The equation of state of the Hubbard model on the dimerized chain

Spin-½ electrons move on an infinite one-dimensional lattice with sites A and B in each cell. Each cell's bonds, with the far end's cell offset in brackets, are of two types:
  α (strong): A–B, with t = 1
  β (weak): B–A(1), with t = 0.3
Each site has two bonds.

  H = −Σ_bonds t T_ij + Σ_sites U d_i,

with T_ij = Σ_σ (c†_iσ c_jσ + h.c.), n_i = n_i↑ + n_i↓ and d_i = n_i↑ n_i↓. Here U = 3. Let e(n) be the ground-state energy per site at n electrons per site. What do bounds on it prove about the chemical potential, the charge gap at n = 1 and phase separation?

Bounds are rounded outwards (lower ones down, upper ones up), and the lines' intercepts down; a tiny safety margin can shift even round values. Percentages come from the printed numbers.

Lower bounds come from Anderson's argument. In a symmetry-averaged state equivalent terms have equal means, so one cell of H − μ Σ n_i has the same mean as any cluster operator h with the same total coefficient for each type of term. That mean is at least the lowest level of h over all particle numbers. All sites are equivalent. The coefficients are optimized on the sites A0 B0 A1 B1, and then on A0 B0 A1 B1 A2 B2 A3 B3, there with T_ij and S_i·S_j allowed on further pairs (S_i the spin at i), in 9 s a point. Sites are named by position, so B1 is site B of cell 1. Upper bounds are from matrix-product states of bond dimension up to 56. The gap between the two is given relative to the energy that the upper bound gains over uncorrelated sites, filled at random so as to minimize just the on-site terms.

At n = 1, with sites numbered from 1 as listed, the coefficients on four sites, at μ = 0.61, round to
  h = −(T_12 + T_34)/2 − 0.3 T_23 + 1.02(d_1 + d_4)/2 + 4.98(d_2 + d_3)/2 + 0.38(n_1 + n_4)/2 − 1.6(n_2 + n_3)/2.
With 0, 1, 2, … electrons the lowest levels are about 0.00, −1.27, −2.16, −2.257, −2.270, −1.37, −0.38, 1.40, 3.56. The proved minimum gives e ≥ [−2.2704 + 0.61 × 2]/2 = −0.5252.

The table's other lower bounds, including all those on 8 sites, come from separate certificates that are not shown. Unless stated otherwise, what follows uses the better lower bound in each row. Each certificate holds at every density, as a line of slope μ below e(n).
n | lower bound, 4 sites | lower bound, 8 sites | upper bound | uncorrelated sites | gap | the better bound's line
1/6 | −0.2167 | −0.2131 | −0.2106 | 0 | 1.2% | −0.0126 − 1.203n
1/4 | −0.3251 | −0.3118 | −0.3061 | 0 | 1.9% | −0.0416 − 1.081n
1/3 | −0.4068 | −0.3968 | −0.3920 | 0 | 1.2% | −0.0675 − 0.988n
1/2 | −0.5659 | −0.5380 | −0.5336 | 0 | 0.82% | −0.245 − 0.586n
2/3 | −0.5902 | −0.5742 | −0.5671 | 0 | 1.3% | −0.5336 − 0.061n
3/4 | −0.5974 | −0.5763 | −0.5673 | 0 | 1.6% | −0.6206 + 0.059n
1 | −0.5252 | −0.5143 | −0.5140 | 0 | 0.058% | −2.0223 + 1.508n
7/6 | −0.0754 | −0.0611 | −0.0567 | 0.5000 | 0.79% | −3.3255 + 2.798n
5/4 | 0.1526 | 0.1737 | 0.1828 | 0.7500 | 1.6% | −3.4351 + 2.887n
Exactly, e(0) = 0 and e(2) = 3.

Since e is convex, its slopes on either side of n lie between those of any chords to a lower and a higher density. The best chords give:
  n = 1/6: μ ≥ (−0.2131 − 0)/(1/6) ≥ −1.28 and μ ≤ (−0.3061 + 0.2131)/(1/12) ≤ −1.11
  n = 1/4: μ ≥ (−0.3118 + 0.2106)/(1/12) ≥ −1.22 and μ ≤ (−0.3920 + 0.3118)/(1/12) ≤ −0.96
  n = 1/3: μ ≥ (−0.3968 + 0.3061)/(1/12) ≥ −1.09 and μ ≤ (−0.5336 + 0.3968)/(1/6) ≤ −0.82
  n = 1/2: μ ≥ (−0.5380 + 0.3920)/(1/6) ≥ −0.88 and μ ≤ (−0.5671 + 0.5380)/(1/6) ≤ −0.17
  n = 2/3: μ ≥ (−0.5742 + 0.5336)/(1/6) ≥ −0.25 and μ ≤ (−0.5673 + 0.5742)/(1/12) ≤ 0.09
  n = 3/4: μ ≥ (−0.5763 + 0.5671)/(1/12) ≥ −0.12 and μ ≤ (−0.5140 + 0.5763)/0.25 ≤ 0.25
  n = 1: μ ≥ (−0.5143 + 0.5673)/0.25 ≥ 0.21 and μ ≤ (−0.0567 + 0.5143)/(1/6) ≤ 2.75
  n = 7/6: μ ≥ (−0.0611 + 0.5140)/(1/6) ≥ 2.71 and μ ≤ (0.1828 + 0.0611)/(1/12) ≤ 2.93
  n = 5/4: μ ≥ (0.1737 + 0.0567)/(1/12) ≥ 2.76 and μ ≤ (3 − 0.1737)/0.75 ≤ 3.77
The charge gap at n = 1, the jump of the slope, is at most 2.75 − 0.21 = 2.54. Chords cannot show that it is positive.

If two densities coexist, e is linear between them. That rules out these pairs, and any that enclose them:
  0 and 1/4: mixed with weights 1/3 and 2/3, they have energy at least −0.2079, but e(1/6) ≤ −0.2106;
  1/6 and 1/3: mixed with weights 1/2 and 1/2, they have energy at least −0.3050, but e(1/4) ≤ −0.3061;
  1/4 and 1/2: mixed with weights 2/3 and 1/3, they have energy at least −0.3872, but e(1/3) ≤ −0.3920;
  1/3 and 2/3: mixed with weights 1/2 and 1/2, they have energy at least −0.4855, but e(1/2) ≤ −0.5336;
  1/2 and 3/4: mixed with weights 1/3 and 2/3, they have energy at least −0.5636, but e(2/3) ≤ −0.5671;
  2/3 and 1: mixed with weights 3/4 and 1/4, they have energy at least −0.5593, but e(3/4) ≤ −0.5673;
  3/4 and 7/6: mixed with weights 2/5 and 3/5, they have energy at least −0.2672, but e(1) ≤ −0.5140;
  1 and 5/4: mixed with weights 1/3 and 2/3, they have energy at least −0.0557, but e(7/6) ≤ −0.0567;
  7/6 and 2: mixed with weights 9/10 and 1/10, they have energy at least 0.2450, but e(5/4) ≤ 0.1828.

At a given μ the density minimizes e − μn. A line a + sn and a trial value Φ of e − μn then require a + (s − μ)n ≤ Φ.
  At μ = −0.5 the state with n = 1/2 reaches −0.2836, so n ≥ (−0.2836 + 0.2450)/(−0.586 + 0.5) ≥ 0.44 and n ≤ (−0.2836 + 0.5336)/(−0.061 + 0.5) ≤ 0.57.
  At μ = 0.5 the state with n = 1 reaches −1.0140, so n ≥ (−1.0140 + 0.6206)/(0.059 − 0.5) ≥ 0.89 and n ≤ (−1.0140 + 2.0223)/(1.508 − 0.5) ≤ 1.01.
  At μ = 1.5 the state with n = 1 reaches −2.0140, so n ≥ (−2.0140 + 0.6206)/(0.059 − 1.5) ≥ 0.96 and n ≤ (−2.0140 + 3.3255)/(2.798 − 1.5) ≤ 1.02.
  At μ = 2 the state with n = 1 reaches −2.5140, so n ≥ (−2.5140 + 2.0223)/(1.508 − 2) ≥ 0.99 and n ≤ (−2.5140 + 3.3255)/(2.798 − 2) ≤ 1.02.